Temple and Schur bounds for V₄ as a three-armed star

All 4 sites are V⁴⁺ (s = 1/2). H = Σ J Sᵢ·Sⱼ over 3 bonds (model values, cm⁻¹):
J = 200 on 1–3, 1–4
J = 170 on 1–2
Bound E(S), the lowest energy of total spin S, and find the ground state's spin.

Bounds are rounded outwards (lower ones down, upper ones up), and the terms of Schur's sum are rounded up. Errors and differences come from the printed numbers.

With S(…) summing spins, H is H₀ = 200 S₁·S(2,3,4) plus V = −30 S₁·S₂. If S(2,4) and S(2,3,4) have spins a and b, H₀ has Kambe's levels ε = −100 b(b+1) + 100 S(S+1) − 75. Also −30 S₁·S₂ ≥ −30×(1/2)×(1/2) = −7.5.

By Weyl, a sector's nth level is at least its nth ε − 7.5; ρ is this bound for n = 2. Its first Kambe state has ⟨H⟩ = η ≥ E, where each bond of V adds J × projection factors × the dot product of the groups it joins. V's squared elements w to other states follow from 6j symbols, and only nonzero ones are listed. Temple gives E ≥ η − Σw/(ρ − η) if η < ρ. The Schur complement gives E ≥ L if L < ρ and Σ w/(ε − 7.5 − L) ≤ η − L.

S = 1, 3 multiplets: (a, b) = (1, 3/2) at ε = −250, (0, 1/2) at 50, (1, 1/2) at 50.
  η = −250 − 30×(1/3)×(−5/4) = −237.5, and ρ = 42.5.
  To (0, 1/2) at 50: w = 30²×1/6 = 150
  To (1, 1/2) at 50: w = 30²×1/18 = 50
  Temple: E ≥ −237.5 − 200/280 ≥ −238.215.
  Schur: L = −238.213 works, as 150/280.713 + 50/280.713 ≤ 0.5344 + 0.1782 = 0.7126 ≤ 0.713.

S = 0, 2 multiplets: (a, b) = (0, 1/2) at ε = −150, (1, 1/2) at −150.
  η = −150 + 0 = −150. The lowest ε is degenerate, so Weyl's E ≥ −157.5 stands.

Diagonalization certifies −238.1881 ≤ E(1) ≤ −238.1880. Errors from that upper end, relative to η − E ≈ −237.5 + 238.188 = 0.688, with Schur and Ritz keeping the lowest Kambe states exactly:
  Weyl: ≥ −257.5 (2807%)
  Temple: ≥ −238.215 (3.9%)
  1 state: ≥ −238.213 (3.6%), ≤ −237.5 (100%)
With the true second level, about 42.5, in place of ρ, Temple's formula would give −237.5 − 200/280 ≈ −238.214, an error of 3.8%.

For other spins Weyl gives E(2) ≥ 142.5 from (1, 3/2). So S = 1 is lowest, by between −157.5 + 238.188 = 80.688 and −150 + 238.1881 = 88.1881 cm⁻¹.